Elementary eigenfunctions of LiH³⁺ at E = −1/8

An electron in ℝ³ has H = −½Δ − 3/r_A − 1/r_B in atomic units, with A and B fixed R apart. In ξ = (r_A+r_B)/R and η = (r_B−r_A)/R, some eigenfunctions are an exponential times a polynomial. At which distances does that happen for axial angular momentum 2 and energy −1/8? Which levels are these, and what bounds follow at other R?

Bounds are rounded outwards (lower ones down, upper ones up). Slacks come from the printed bounds.

Put p = (1/4)R and ψ = (x+iy)²f(ξ)g(η), with AB along z. Then 2r_Ar_B(H + 1/8) acts on fg as X + Y, where
X = −(ξ²−1)∂² − 6ξ∂ + p²(ξ²−1) − 16pξ and Y = −(1−η²)∂² + 6η∂ + p²(1−η²) − 8pη,
the last coefficients being R times the charges' sum 4 and difference 2. A solution needs Xf = αf and Yg = −αg. With s = ξ − 1, X acts as follows on the powers of s that multiply e^(−ps):
1 → −10p − 10ps,
s → −6 + (−6p − 6)s − 8ps²,
s² → −16s + (−2p − 14)s² − 6ps³,
s³ → −30s² + (2p − 24)s³ − 4ps⁴,
s⁴ → −48s³ + (6p − 36)s⁴ − 2ps⁵,
s⁵ → −70s⁴ + (10p − 50)s⁵.
So it keeps polynomials of degree 5. In w = −η − 1, −Y has the same form, and keeps those of degree 1:
1 → −2p − 2pw,
w → −6 + (2p − 6)w.

The leading minors of α minus the first tridiagonal matrix begin
α + 10p,
α² + 16pα + 6α + 60p²,
α³ + 18pα² + 20α² + 92p²α + 108pα + 84α + 120p³ − 440p²,
α⁴ + 16pα³ + 44α³ + 56p²α² + 320pα² + 564α² − 64p³α − 1328p²α + 1344pα + 2016α − 240p⁴ − 7040p³ − 10560p².
The leading minors of α minus the second tridiagonal matrix are
α + 2p,
α² + 6α − 4p².
Eliminating α, the two determinants share a root, for p ≠ 0, exactly when 16p⁴ − 685p² + 6750 = 0. That has 2 positive roots. The zeros of f on ξ > 1 and of g on |η| < 1 then say which level it is, by Sturm's theorem, and it is named after its united-atom limit.

p ≈ 3.921, R₀ in [15.685, 15.686], α ≈ 5.40: f ≈ (ξ+0.76)(ξ−1.21)(ξ−1.56)(ξ−2.11)(ξ−2.94)e^(−pξ) has 4 nodes and g ≈ (η+1.45)e^(pη) has no node, so this is 7dδ.
p ≈ 5.238, R₀ in [20.951, 20.952], α ≈ −13.90: f ≈ (ξ+0.86)(ξ+0.60)(ξ−1.20)(ξ−1.56)(ξ−2.15)e^(−pξ) has 3 nodes and g ≈ (η−0.75)e^(pη) has one node, so this is 7fδ.

By the virial theorem the product RE falls along a level as R grows. So (−1/8)R₀/R is a lower bound at every R < R₀, and an upper bound at every R > R₀. Here it is beside enclosures from long Laguerre and Legendre series with proved tails, the slack being its distance from their nearer end:
level | R | bound | enclosure | slack/(−E)
7dδ | 15 | E ≥ −0.1308 | [−0.1258, −0.1257] | 4.0%
7dδ | 17 | E ≤ −0.1153 | [−0.1236, −0.1235] | 6.6%
7fδ | 20 | E ≥ −0.1310 | [−0.1261, −0.1260] | 3.9%
7fδ | 22 | E ≤ −0.1190 | [−0.1240, −0.1239] | 4.0%